Rydberg blockade on an 18-site fragment of the face-centred cubic lattice, at detuning Δ = 4

Among 18 atoms, the blockaded pairs are 1–2, 1–4, 1–6, 2–6, 3–5, 3–10, 4–5, 4–6, 4–11, 5–7, 6–7, 7–8, 7–12, 8–12, 9–11, 9–13, 9–15, 10–14, 11–14, 11–15, 13–15, 14–16, 15–16, 16–17, 16–18, 17–18. No such pair may be doubly excited. In units of half the Rabi frequency, H = −Σ σˣᵢ − Δk on the allowed configurations, where k counts excited atoms and Δ = 4. Bound the lowest energy E₀.

Bounds, including those on Hψ/ψ, ⟨k⟩ and the cliques' levels, are rounded outwards (lower ones down, upper ones up). Widths come from the printed bounds.

Keeping the blockade only inside the cliques {1,2,6}, {3,10}, {4,5}, {7,8,12}, {9,13,15}, {11,14}, {16,17,18} enlarges the space, which can only lower the energy. Each clique is then a superatom whose drive grows as √size, with lowest level −(4 + √(16 + 4×3))/2 > −4.646 and −(4 + √(16 + 4×2))/2 > −4.45, so E₀ ≥ −4×4.646 − 3×4.45 = −31.934.

Off-diagonal elements are ≤ 0, so E₀ ≥ min Hψ/ψ for any ψ > 0 (Barta). The N(k) configurations with k excitations leave at most F(k) atoms free to be excited. Take ψ = 1.55ᵏ. Then Hψ/ψ (last column) is lowest for an excited set that leaves the most free:
k | N | such a set | its free atoms | F | −k/1.55 − 4k − 1.55F ≥
0 | 1 | {} | {1…18} | 18 | −27.9
1 | 18 | {2} | {3,4,5,7…18} | 15 | −27.9
2 | 127 | {2,3} | {4,7,8,9,11…18} | 12 | −27.9
3 | 450 | {2,3,4} | {7,8,9,12…18} | 10 | −29.44
4 | 849 | {2,3,4,14} | {7,8,9,12,13,15,17,18} | 8 | −30.99
5 | 820 | {2,3,4,14,17} | {7,8,9,12,13,15} | 6 | −32.53
6 | 342 | {1,5,8,10,11,13} | {16,17,18} | 3 | −32.53
7 | 36 | {1,5,8,10,11,13,16} | {} | 0 | −32.52
So this ψ gives E₀ ≥ −32.53. From above, ψ = 4.3ᵏ weights the rows by N×18.49ᵏ, mostly k = 5 (4.2%), k = 6 (32.4%) and k = 7 (63.1%). The unrounded weights give ⟨k⟩ ≥ 6.584, so E₀ ≤ −(4 + 2/4.3)⟨k⟩ ≤ −29.39.

Now let ψ be any function of k. Barta gives E₀ ≥ −32.45 if every ratio r(k) = ψ(k+1)/ψ(k) has F(k)r(k) ≤ 32.45 − 4k − k/r(k−1). Rounding each down:
  r(0) = 32.45/18 → 1.8027
  r(1) = (32.45 − 4 − 1/1.8027)/15 → 1.8596
  r(2) = (32.45 − 8 − 2/1.8596)/12 → 1.9478
  r(3) = (32.45 − 12 − 3/1.9478)/10 → 1.8909
  r(4) = (32.45 − 16 − 4/1.8909)/8 → 1.7918
  r(5) = (32.45 − 20 − 5/1.7918)/6 → 1.6099
  r(6) = (32.45 − 24 − 6/1.6099)/3 → 1.5743
and finally 32.45 − 28 − 7/1.5743 ≈ 0.0036 ≥ 0. This is a tridiagonal eigenproblem with squared off-diagonals (k+1)F(k) = 18, 30, 36, 40, 40, 36, 21. Rayleigh's upper bound replaces F(k) by its mean (k+1)N(k+1)/N(k), giving 18, 2²×127/18 ≈ 28.2, 3²×450/127 ≈ 31.9, 4²×849/450 ≈ 30.2, 5²×820/849 ≈ 24.1, 6²×342/820 ≈ 15.0, 7²×36/342 ≈ 5.16.

Or each excited atom brings its own factor:
atoms | neighbours | factor | true occupation ≈
2, 13 | 2: {1,6} | 1.99 | 0.62
3, 10 | 3: {5,10} | 2.19 | 0.47
8, 12, 17, 18 | 8: {7,12} | 1.55 | 0.37
1, 9 | 1: {2,4,6} | 1.37 | 0.15
5, 14 | 5: {3,4,7} | 2.19 | 0.47
4, 11 | 4: {1,5,6,11} | 2.19 | 0.47
6, 15 | 6: {1,2,4,7} | 1.37 | 0.15
7, 16 | 7: {5,6,8,12} | 1.55 | 0.15
Of the 2643 configurations, none is worse than the first of these three:
  none excited, all free: −4×1.37 − 2×1.99 − 6×2.19 − 6×1.55 ≥ −31.900
  {5,8,10,11,13} excited, {1,2,6,16,17,18} free: −20 − 3/2.19 − 1/1.55 − 1/1.99 − 2×1.37 − 1.99 − 3×1.55 ≥ −31.898
  {5,6,8,10,11,13} excited, {16,17,18} free: −24 − 3/2.19 − 1/1.37 − 1/1.55 − 1/1.99 − 3×1.55 ≥ −31.898
So E₀ ≥ −31.900, against −32.53 with one factor.

Barta's and Rayleigh's bounds, each optimized separately, with parameters counted after symmetry and widths relative to the 2.6896 that driving provably gains below −28:
  ψ(k), from the two tridiagonal eigenvalues (7 parameters): [−32.4485, −29.4896], 110%
  a factor per excited atom (8 parameters): [−31.8936, −30.2617], 61%
  × a function of k (14 parameters, 0.1 s): [−31.6704, −30.2636], 52%
  × a factor per free atom (20 parameters, 0.4 s): [−30.7985, −30.5841], 8.0%
  × second-neighbour pair factors (32 parameters, 0.9 s): [−30.7692, −30.5940], 6.5%
  eigenvector (all 2643 configurations): [−30.6897, −30.6896]

Eigenvectors also give E₀ ≥ −29.0845 at Δ = 3.75 and −32.3081 at 4.25. By concavity in Δ, the ground state's ⟨k⟩ lies between 4(30.6896 − 29.0845) = 6.4204 and 4(32.3081 − 30.6896) = 6.474. So a measurement finds one of the 36 maximum independent sets with probability ≥ ⟨k⟩ − 6 ≥ 0.4204 (numerically 0.56).